Boundary terms in a cluster bound for the attractive Hubbard model on a chain with four-rings and five sites per cell at n = 1

Spin-½ electrons move on an infinite one-dimensional lattice with sites A, B, C, D and E in each cell. Each cell's bonds, with the far end's cell offset in brackets, are of three types:
  α: A–B, A–D, A–E
  β: B–C, C–D, C–E
  γ: A–A(1)
Coordination numbers are 5 for A, 2 for B, D and E, and 3 for C.

  H = −Σ_bonds t T_ij + Σ_sites (U/2) q_i²,

with T_ij = Σ_σ (c†_iσ c_jσ + h.c.) and q_i = n_i − 1. Here t = 1 and U = −4. There is n = 1 electron per site, and e is the ground-state energy per site.

Take the cluster A0 B0 C0 A1 B1, with sites numbered 1 to 5 in that order. Sites are named by position, so B1 is site B of cell 1. Which equalities between the means of equivalent operators raise its lower bound on e most, starting from equal weights?

Bounds are rounded outwards (lower ones down, upper ones up). Gaps and percentages come from the printed numbers.

Averaging a ground state over the lattice's symmetries keeps its energy and gives equivalent terms equal means. The equivalent sites are B ~ D ~ E. So if a cluster operator h has the same total coefficient, for each type of term, as one cell of H, then 5e = ⟨h⟩, which is at least the lowest level λ of h over all sectors of particle number and Sᶻ. Particle–hole symmetry makes a chemical potential unnecessary. A cluster's means refer to the lowest state of h, or to a mixture if there are several. The cluster has the bonds α 12 45, β 23, γ 14. Equal weights give
  h = −1.5(T_12 + T_45) − 3 T_23 − T_14 − (q_1² + q_4²) − 3(q_2² + q_5²) − 2 q_3²,
and e ≥ −3.3144. The largest sector has 100 states. Some of the means that should agree are (uncertified)
  q_1² 0.774, q_4² 0.699;
  q_2² 0.666, q_5² 0.809;
  T_12 0.677, T_45 1.365.

Upper bounds come from trial states. Uncorrelated sites, filled at random so as to minimize just the on-site terms, have energy −2. A Hartree–Fock state in a doubled cell (densities that differ by up to 1.71 on equivalent sites) gives e ≤ −2.5661. Matrix-product states of bond dimension 16, 40 and 100 give e ≤ −2.6079, −2.6114 and −2.6125. A gap is the distance from a lower bound to −2.6125, relative to the energy −2 + 2.6125 = 0.6125 gained over the uncorrelated sites.

If operators F and G are equivalent in the lattice, a multiple of F − G may be added to h, and the best one forces ⟨F⟩ = ⟨G⟩. We write P_ij = c†_i↑ c†_i↓ c_j↓ c_j↑ + h.c., X_ij = Σ_σ (c†_iσ c_jσ + h.c.)(n_i,−σ − ½), Y_ij = Σ_σ (c†_iσ c_jσ + h.c.)(n_i,−σ − n_j,−σ)² and R_kij = c†_k↑ c†_k↓ (c_i↓ c_j↑ + c_j↓ c_i↑) + h.c. For the five types of operator whose means disagree most, among simple ones on up to three orbitals, imposing just the most violated relation gives
  Y_45 − Y_12, with mean 0.802: e ≥ −3.2659;
  T_45 − T_12, with mean 0.688: e ≥ −3.2790;
  q_1² T_45 − q_4² T_12, with mean 0.659: e ≥ −3.2819;
  P_45 − P_12, with mean 0.449: e ≥ −3.2760;
  q_1 q_2 − q_4 q_5, with mean 0.449: e ≥ −3.2847.
Each step below makes such trials and keeps the best, reoptimizing all coefficients. An arrow is a translation, and ~ another symmetry.
step | F | G | their sites | ⟨F⟩, ⟨G⟩ before | both after | lower bound | its rise as a share of the starting gap
1 | Y_45 | Y_12 | A1 B1 → A0 B0 | 1.247, 0.445 | 0.595 | −3.2659 | 6.9%
2 | q_5² | q_2² | B1 → B0 | 0.911, 0.655 | 0.718 | −3.1767 | 13%
3 | T_45 | T_12 | A1 B1 → A0 B0 | 1.041, 0.886 | 0.967 | −3.1615 | 2.2%
4 | X_24 | X_51 | B0 A1 ~ B1 A0 | −0.047, −0.135 | −0.055 | −3.1588 | 0.4%
5 | R_415 | R_124 | A1 A0 B1 ~ A0 B0 A1 | 0.388, 0.314 | 0.334 | −3.1574 | 0.2%
6 | P_15 | P_24 | A0 B1 ~ B0 A1 | 0.083, 0.059 | 0.065 | −3.1571 | 0.04%
7 | X_42 | X_15 | A1 B0 ~ A0 B1 | −0.020, −0.030 | −0.023 | −3.1570 | 0.01%

Steps 1, 4, 5, 6 and 7 bring in operators that h did not contain. Rounded to three decimals, the final certificate adds to h
  0.185(Y_45 − Y_12) + 2.746(q_5² − q_2²) + 0.716(T_45 − T_12) + 0.284(X_24 − X_51) + 0.233(R_415 − R_124) + 0.094(P_15 − P_24) + 0.14(X_42 − X_15).
With 0, 1, 2, … electrons the lowest levels are about −10.00, −11.00, −14.58, −14.93, −15.785, −15.785, −15.785, −14.93, −14.58, −11.00, −10.00. The proved minimum gives e ≥ −15.7848/5 ≥ −3.1570.

Optimizing the weights of H's terms imposes 3 relations and gives −3.1612. Whole families, with S_i the spin at i and S_ij = ½ c†_i σ c_j + h.c. (σ being the Pauli matrices), add to that:
family | more relations | lower bound | share of that gap closed
+ X_ij | 2 | −3.1572 | 0.7%
+ q_k² S_i·S_j | 6 | −3.1577 | 0.6%
+ S_i·S_j | 2 | −3.1578 | 0.6%
+ P_ij | 2 | −3.1586 | 0.5%
+ q_k² T_ij | 4 | −3.1589 | 0.4%
+ q_i q_j | 2 | −3.1594 | 0.3%
+ S_k·S_ij | 2 | −3.1601 | 0.2%
+ q_i² q_j² | 2 | −3.1604 | 0.1%
+ Y_ij | 1 | −3.1606 | 0.1%
+ the families on up to two orbitals together | 11 | −3.1570 | 0.8%
+ the families on up to three orbitals together | 27 | −3.1569 | 0.8%
The first eight families' largest mismatches at the optimized weights are X_24 −0.045 against X_51 −0.137; q_4² S_1·S_2 −0.049 against q_1² S_4·S_5 −0.067; S_1·S_2 −0.068 against S_4·S_5 −0.085; P_12 0.239 against P_45 0.197; q_5² T_14 1.045 against q_2² T_14 1.006; q_4 q_5 −0.197 against q_1 q_2 −0.239; S_4·S_15 −0.213 against S_1·S_24 −0.224; q_4² q_5² 0.525 against q_1² q_2² 0.510.
The families R_kij and q_k T_ij, with four relations in all, gain next to nothing alone and have no row. The last row took 0.2 s from a warm start, and the seven chosen relations reach 99.9% of its gain over their starting point.

The gap 0.5444 of the best bound splits among the terms of H by the difference of their uncertified means:
term | coefficient per site | mean in the bound | in the best trial state | part of the gap
q_i² on A | −0.4 | 0.665 | 0.735 | −0.028
q_i² on B, D and E | −1.2 | 0.713 | 0.874 | −0.193
q_i² on C | −0.4 | 0.735 | 0.802 | −0.027
T_ij on α bonds | −0.6 | 0.955 | 0.602 | 0.212
T_ij on β bonds | −0.6 | 1.488 | 0.741 | 0.448
T_ij on γ bonds | −0.2 | 1.376 | 0.714 | 0.132

Result: −3.1569 ≤ e ≤ −2.6125, a gap of 89%. The lower bound comes from adding the families on up to three orbitals together, by a separate certificate that is not shown. The best mean-field energy found, −2.5661, is too high by 0.0464 to 0.5908.